Free energy of the Ising model with couplings of both signs on the edge-decorated triangular lattice with two types of bond

The infinite edge-decorated triangular lattice has sites A, B, C and D in each cell (x,y). With a bare letter meaning cell 0, the bonds of type 1 are the translates of A–B, A–B(−1,0), B–C and B–C(1,−1); those of type 2 are the translates of B–D and B–D(0,−1). Each site has a spin + or −, and δᵢⱼ is 1 for equal spins and 0 otherwise. The Boltzmann weight has a factor 4^δᵢⱼ for each bond of type 1 and (1/5)^δᵢⱼ for each bond of type 2. Up to a shift of the energy's zero, that is H = −ΣJσᵢσⱼ with βJ₁ = 0.693 and βJ₂ = −0.805. Z sums these weights on a box of N sites with free boundaries. Bound p = lim (ln Z)/N, which is −βf per site.

Bounds are rounded outwards (lower ones down, upper ones up), and the gaps between them come from the printed numbers.

Give the states +, − independent probabilities (15/16, 1/16) on A and C; (1, 0) on B; (1/23, 22/23) on D. By Gibbs–Bogoliubov, p is at least any state's entropy plus its mean log weight, here 0.1616 + (15/16) ln 4 + (1/46) ln(1/5), so p ≥ 1.4262.

Order the sites by y, then x, then letter, and write the weight as a product of one factor W per site, which depends on that site and on a few earlier ones, its shield. Summing over the last site turns its W into a number R(shield), and so on backwards, so each site multiplies Z by between min R and max R. Moving a positive factor from some sites in one W to their translates in another leaves p unchanged, and can make R more even. Each site is numbered 0, and its shield 1, 2, … is the first k of its list, but always includes those before the semicolon, with which it interacts.
A: B(−1,0); C(1,−1), D(0,−1), D(−1,0), C(2,−1), D(1,−1), C(3,−1), D(2,−1), C(−1,0), D(−2,0)
B: A, C(1,−1), D(0,−1); D(−1,0), C(2,−1), D(1,−1), C(3,−1), D(2,−1), C(−1,0), D(−2,0)
C: B; D(−1,0), C(−1,0), D(−2,0), C(2,−1), D(1,−1), C(−2,0), D(−3,0), C(3,−1), D(2,−1)
D: B; C, D(−1,0), C(2,−1), D(1,−1), C(3,−1), D(2,−1), C(−1,0), D(−2,0), C(4,−1)
Shield states are listed up to reversing all spins.

With nothing moved, only the sites that interact with site 0 matter.
A: W = 4^δ₀₁, and R = 4 + 1 = 5 always.
B: W = 4^(δ₀₁ + δ₀₂) · (1/5)^δ₀₃, so R(+++) = 16/5 + 1 = 21/5, R(++−) = 16 + 1/5 = 81/5, R(+−+) = R(+−−) = 4/5 + 4 = 24/5.
C: W = 4^δ₀₁, and R = 4 + 1 = 5 always.
D: W = (1/5)^δ₀₁, and R = 1/5 + 1 = 6/5 always.
Hence 5 × 21/5 × 5 × 6/5 ≤ e^(4p) ≤ 5 × 81/5 × 5 × 6/5, and 1.209 ≤ p ≤ 1.547.

At k = 3, move factors from 2,3 of A to 0,2 of C; 1,2 of B to 0,2 of A; 1,3 of B to 0,3 of A and 2,3 of B to 0,2 of C.
A: W = 4^δ₀₁ · (5/6)^δ₂₃ · (5/3)^δ₀₂ · (1/2)^δ₀₃, so R(+++) = 25/9 + 5/6 = 65/18, R(++−) = 20/3 + 1/2 = 43/6, R(+−+) = 2 + 5/3 = 11/3, R(+−−) = 10/3 + 25/36 = 145/36.
B: W = 4^(δ₀₁ + δ₀₂) · (1/5)^δ₀₃ · (3/5)^δ₁₂ · 2^(δ₁₃ + δ₂₃), so R(+++) = 192/25 + 12/5 = 252/25, R(++−) = 48/5 + 3/25 = 243/25, R(+−+) = R(+−−) = 8/5 + 8 = 48/5.
C: W = 4^δ₀₁ · (6/5)^δ₀₂ · (1/2)^δ₀₂, so R(+++) = R(++−) = 12/5 + 1 = 17/5, R(+−+) = R(+−−) = 4 + 3/5 = 23/5.
D: W = (1/5)^δ₀₁, and R = 1/5 + 1 = 6/5 always.
Hence 65/18 × 48/5 × 17/5 × 6/5 ≤ e^(4p) ≤ 43/6 × 252/25 × 23/5 × 6/5, and 1.237 ≤ p ≤ 1.498.

Next, arbitrary moved factors are optimized for each side separately, the lower one by a local search. The upper bound is then the Markov entropy decomposition, which replaces the entropy per site by that of a site given its shield. Gaps are relative to Δ = p − 0.9839, the gain over uniformly random states, which is 0.445 at the midpoint of the best bounds.
k | shield states | p ≥ | p ≤ | gap/Δ | time
1 | 7 | 1.427 | 1.547 | 27% | 0.2 s
2 | 10 | 1.427 | 1.499 | 16% | 0.2 s
3 | 16 | 1.428 | 1.474 | 10% | 0.2 s
4 | 32 | 1.428 | 1.456 | 6.3% | 0.3 s
6 | 128 | 1.4283 | 1.4347 | 1.4% | 0.5 s
8 | 512 | 1.4283 | 1.4321 | 0.85% | 2 s
10 | 2,048 | 1.4283 | 1.4298 | 0.34% | 37 s

The table's best lower bound uses factors that break the symmetry as the product state does. The symmetric ones found give only 1.356. The Bethe approximation, 1.4284, is not excluded by the bounds. At k = 8, the upper bound is 1.547 with nothing moved, no better with one-site factors, 1.4379 with pairs, no better with triples, 1.4322 with four-site factors and 1.4321 with all.

The local distribution that attains the k = 10 upper bound has, uncertified, ⟨δᵢⱼ⟩ = 0.929 on type 1 and ⟨δᵢⱼ⟩ = 0.053 on type 2, against 0.938 and 0.043 in the product state. With the weight (1/5)^(δᵢⱼ) changed to w^(δᵢⱼ), w = 1/6 gives p ≤ 1.4257 and w = 6/25 gives p ≤ 1.4356. As p is convex in ln w, with slope (1/2)⟨δᵢⱼ⟩ on type 2, chords to p ≥ 1.4283 prove 0.028 ≤ ⟨δᵢⱼ⟩ ≤ 0.081, averaged over bonds of type 2.